Handy–Bessis bounds for the potential −1.6x³ − 3x on 0 < x < 2

A particle is held in 0 < x < 2 by hard walls, where ψ = 0. It has H = ½p² + V, with V = −1.6x³ − 3x and ħ = m = 1. Bound the lowest level, E₀.

Bounds, including derived ones, are rounded outwards (lower ones down, upper ones up). Widths and widening factors come from the printed numbers.

The lowest state has no node, so μₜ = ∫xᵗψ dx are the moments of a positive measure. For a test function h, (H − E)h = R with
  R = −0.5h″ + (−1.6x³ − 3x − E)h.
At E = E₀, ∫Rψ dx = −σ₋h(0) − σ₊h(2), where σ₋ = 0.5|ψ′| at x = 0 and σ₊ = 0.5|ψ′| at x = 2. Taking h = xᵗ gives
  −1.6μₜ₊₃ − 3μₜ₊₁ − Eμₜ − 0.5t(t − 1)μₜ₋₂ + σ₋δₜ₀ + σ₊·2ᵗ = 0
With μ₀ = 1, in terms of E, μ₁, μ₂, μ₃ and μ₄,
  σ₊ = 0.5Eμ₁ + 1.5μ₂ + 0.8μ₄
  σ₋ = E + 3μ₁ − 0.5Eμ₁ − 1.5μ₂ + 1.6μ₃ − 0.8μ₄
  μ₅ = −0.625 + 1.25Eμ₁ + 3.75μ₂ − 0.625Eμ₂ − 1.875μ₃ + 2μ₄
  μ₆ = −1.875μ₁ + 2.5Eμ₁ + 7.5μ₂ − 0.625Eμ₃ + 2.125μ₄

Their Hankel matrix must be positive, also when weighted by 2x − x². For instance,
  μ₃μ₅ − μ₄² = −0.625μ₃ + 1.25Eμ₁μ₃ + 3.75μ₂μ₃ − 0.625Eμ₂μ₃ − 1.875μ₃² + 2μ₃μ₄ − μ₄² ≥ 0
Where that fails, some h has R > 0 and is not negative at a wall, which the integral above forbids at E₀. At E = −9,
  h = −x³ + 3x² − 2.5x + 1.01
  h″ = −6x + 6
  R = 1.6x⁶ − 4.8x⁵ + 7x⁴ − 19.616x³ + 34.5x² − 22.53x + 6.09
R is positive for 0 < x < 2, with minimum 0.013 at x ≈ 1.74. As h > 0 too, the local energy E + R/h exceeds E, and E₀ > −9 (Barta).
At E = −6.7,
  h = x⁷ − 7x⁶ + 19.6x⁵ − 29.1x⁴ + 25x³ − 11.64x² + 2.446x + 0.069
  h″ = 42x⁵ − 210x⁴ + 392x³ − 349.2x² + 150x − 23.28
  R = −1.6x¹⁰ + 11.2x⁹ − 34.36x⁸ + 74.26x⁷ − 145.7x⁶ + 216.244x⁵ − 168.8836x⁴ + 6.3096x³ + 89.274x² − 58.8188x + 12.1023
R is positive for 0 < x < 2, with minimum 0.0059 at x ≈ 1.64. Also h > 0, so E₀ > −6.7.
At E = −6.3,
  h = −x⁷ + 6x⁶ − 13x⁵ + 12.6x⁴ − 5.1x³ − 0.4x² + 0.36x + 0.082
  h″ = −42x⁵ + 180x⁴ − 260x³ + 151.2x² − 30.6x − 0.8
  R = 1.6x¹⁰ − 9.6x⁹ + 23.8x⁸ − 44.46x⁷ + 84.96x⁶ − 98.06x⁵ + 4.104x⁴ + 98.9388x³ − 79.2x² + 17.322x + 0.9166
R is positive for 0 < x < 2, with minimum 0.0075 at x ≈ 1.43. Here h(0) = 0.082 and h(2) = 0.002, and h changes sign at x ≈ 0.486 and just inside the wall. Kept only where h < 0, so that hR < 0, the test function is a trial state of energy below E, so E₀ < −6.3.
The table has the best bounds found as more moments are used, each with an exactly checked h. Diagonalization guides the search for E. The interval's width is relative to the first excitation energy, E₁ − E₀ ≈ 6.12.

moments up to | matrix size | E₀ | width | seconds
x⁴ | 3 | ≥ −18.9 | — | 0.03
x⁶ | 4 | ≥ −8.1 | — | 0.03
x⁸ | 5 | [−7.5, −3.3] | 0.69 | 0.04
x¹⁰ | 6 | [−6.64, −6.37] | 0.044 | 0.04
x¹² | 7 | [−6.60, −6.484] | 0.019 | 0.05
x¹⁴ | 8 | [−6.5266, −6.5229] | 6.0×10⁻⁴ | 0.07
x¹⁶ | 9 | [−6.5251, −6.5238] | 2.1×10⁻⁴ | 0.06
x²⁰ | 11 | [−6.5245655, −6.5245576] | 1.3×10⁻⁶ | 0.1
x²⁴ | 13 | [−6.52456095, −6.52456091] | 6.5×10⁻⁹ | 0.1

With moments up to x¹⁰: leaving out the matrix weighted by 2x − x² widens the interval to [−7.4, −6.11], by a factor of 4.8.

Let E* be the lowest level for V = −1.6x³ − 1.5x. With test functions h,
  R = −0.5h″ + (−1.6x³ − 1.5x − E)h
  −1.6μₜ₊₃ − 1.5μₜ₊₁ − Eμₜ − 0.5t(t − 1)μₜ₋₂ + σ₋δₜ₀ + σ₊·2ᵗ = 0
  σ₊ = 0.5Eμ₁ + 0.75μ₂ + 0.8μ₄
  σ₋ = E + 1.5μ₁ − 0.5Eμ₁ − 0.75μ₂ + 1.6μ₃ − 0.8μ₄
  μ₅ = (−10 + 20Eμ₁ + 30μ₂ − 10Eμ₂ − 15μ₃ + 32μ₄)/16
At E = −4.5,
  h = x⁷ − 6.5x⁶ + 16.4x⁵ − 21.5x⁴ + 16.3x³ − 6.52x² + 1.43x + 0.022
  h″ = 42x⁵ − 195x⁴ + 328x³ − 258x² + 97.8x − 13.04
  R = −1.6x¹⁰ + 10.4x⁹ − 27.74x⁸ + 48.65x⁷ − 79.93x⁶ + 95.482x⁵ − 25.988x⁴ − 80.9052x³ + 97.515x² − 42.498x + 6.619
R is positive for 0 < x < 2, with minimum 0.0041 at x ≈ 1.02. Also h > 0, so E* > −4.5.
At E = −4.2,
  h = −x⁷ + 6x⁶ − 13x⁵ + 12.44x⁴ − 4.25x³ − 1.72x² + 0.907x + 0.027
  h″ = −42x⁵ + 180x⁴ − 260x³ + 149.28x² − 25.5x − 3.44
  R = 1.6x¹⁰ − 9.6x⁹ + 22.3x⁸ − 33.104x⁷ + 51.5x⁶ − 49.508x⁵ − 32.8282x⁴ + 114.6868x³ − 83.2245x² + 16.5189x + 1.8334
R is positive for 0 < x < 2, with minimum 0.0023 at x ≈ 1.44. Here h(0) = 0.027 and h(2) = 0.001, and h changes sign at x ≈ 0.471 and just inside the wall, so E* < −4.2.
Moments up to x²⁴ put E* in [−4.36073068, −4.36073065], and E* − E₀ in [2.16383023, 2.16383030].